Closed-form bounds for a C₁₉H₁₃ radical with four hexagons in the Hubbard model

The molecule is C₁₉H₁₃, with the SMILES [CH2]C1=CC(=C)C2=C3C1=CC1=CC=CC=C1C3=CC=C2. Its 19 carbons, numbered in that order, have one π orbital each, and the 22 bonds are 1–2–3–4–5, 6–7–…–19, 2–8, 4–6, 6–19, 7–16 and 10–15. The Hamiltonian is H = −t Σ hᵢⱼ + U Σ nᵢ↑nᵢ↓, where hᵢⱼ = Σσ (c†ᵢσ cⱼσ + h.c.) hops along a bond. Here t = 1 and U = 6, so energies are in units of t.

We bracket E₀, the lowest energy of this finite lattice model with 19 π electrons, from the bond graph and its spectrum. Working figures are rounded, while bounds come from interval arithmetic.

Bounds are rounded outwards (lower ones down, upper ones up), and working figures to the nearest. Gaps and percentages come from the printed bounds, and a percentage after “at least” is rounded down.

The graph is bipartite, with the 10 atoms 1, 3, 5, 6, 8, 10, 12, 14, 16 and 18 on one sublattice and nine on the other, so by Lieb's theorem the ground state has spin 1/2. Its adjacency matrix A has one zero eigenvalue, and the others are ±x, where y = x² solves y⁹ − 22y⁸ + 198y⁷ − 953y⁶ + 2689y⁵ − 4579y⁴ + 4653y³ − 2667y² + 754y − 75 = 0. So x = 2.5556, 2.1345, 1.8490, 1.6075, 1.2644, 1.1916, 1.0701, 0.7380 and 0.4489. Dropping the repulsion gives E₀ ≥ −2Σx ≥ −25.720.

At half filling the repulsion equals 3Σ(nᵢ − 1)². Shared equally among each atom's bonds, it leaves 22 dimers, whose lowest states are singlets at w/2 − √(w²/4 + 4), with w the mean of 6/degree over the two ends.

degrees | bonds | w | energy ≥
1 and 3 | 2 | 4 | −0.8285
2 and 2 | 5 | 3 | −1.0000
2 and 3 | 8 | 5/2 | −1.1085
3 and 3 | 7 | 2 | −1.2361

These add up to −24.1777. Give each atom all of its repulsion and half of each hop. Its d neighbours act as one orbital with hopping √d/2, so that star's lowest energy is 1.5 − √(2.25 + d). With two of degree 1, nine of degree 2 and eight of degree 3, E₀ ≥ −2×0.3028 − 9×0.5616 − 8×0.7913 = −11.9904.

Langer and Mattis's bound splits H − 28.5 by spin, into two copies of Tσ + 1.5Σsᵢ(nᵢσ − ½), where Tσ is one spin's hopping and sᵢ = 2nᵢ,−σ − 1 = ±1 is conserved. With s the diagonal matrix of those signs, each is at least −½tr√(A² + 2.25 − 1.5(As + sA)). Changing sign on one sublattice reverses only the last term, so by concavity it can be dropped:
E₀ ≥ 28.5 − tr√(A² + 2.25) ≈ 28.5 − 2(2.9633 + 2.6088 + 2.3809 + 2.1986 + 1.9618 + 1.9157 + 1.8426 + 1.6717 + 1.5657) − 1.5 = −11.2182, and the certified bound is E₀ ≥ −11.219.

For upper bounds, let the two spins fill the negative levels of −A with opposite staggered potentials ±Δ. At Δ = 2.6, with ω = √(x² + Δ²), each eigenvalue ±x contributes −x²/ω to the hopping energy and Δ/ω to the total staggered moment.

x | eigenvalues | ω | x²/ω | Δ/ω
2.5556 | 2 | 3.6457 | 1.7915 | 0.7132
2.1345 | 2 | 3.3639 | 1.3544 | 0.7729
1.8490 | 2 | 3.1904 | 1.0716 | 0.8149
1.6075 | 2 | 3.0568 | 0.8453 | 0.8506
1.2644 | 2 | 2.8911 | 0.5530 | 0.8993
1.1916 | 2 | 2.8601 | 0.4965 | 0.9091
1.0701 | 2 | 2.8116 | 0.4073 | 0.9247
0.7380 | 2 | 2.7027 | 0.2015 | 0.9620
0.4489 | 2 | 2.6385 | 0.0764 | 0.9854
0.0000 | 1 | 2.6000 | 0.0000 | 1.0000

The hopping energy is −13.5950, and the moment per atom is m = 0.87706. Each atom's double occupancy is (1 − mᵢ²)/4, and uneven moments only lower the total, so this spin-density wave's repulsion is at most 28.5(1 − m²) ≈ 6.5768, and E₀ ≤ −7.018. A self-consistent unrestricted determinant reaches −7.046, with |n↑ − n↓| = 0.95 (1, 5), 0.89 (3, 9, 11, 12, 13, 14, 17, 18, 19), 0.85 (7) and 0.84 (2, 4, 6, 8, 10, 15, 16) on the atoms in brackets.

A product of singlets puts the six-electron ground state on the hexagons {6, 7, 16, 17, 18, 19} and {10, 11, 12, 13, 14, 15} (at most −2.6485 each) and the two-electron one on 2–3, 4–5 and 8–9 (3 − √13 = −0.6056 each), and leaves one electron on atom 1. The other seven bonds average to zero, so E₀ ≤ −7.113.

With the product of singlets, −11.219 ≤ E₀ ≤ −7.113, a gap of 58% of that state's binding energy from separate atoms. A matrix-product state of bond dimension 200 reaches −8.831, so at least 41% of that gap is on the upper side. The ground state is also a trial state at any other U′, with energy E₀ + (U′ − 6)D, where D = Σ⟨nᵢ↑nᵢ↓⟩. Langer and Mattis's bound is −17.277 at U′ = 2.5 and −5.855 at U′ = 14, so (−5.855 + 8.831)/8 ≤ D ≤ (−8.831 + 17.277)/3.5. The mean double occupancy D/19 therefore lies between 0.019 and 0.128.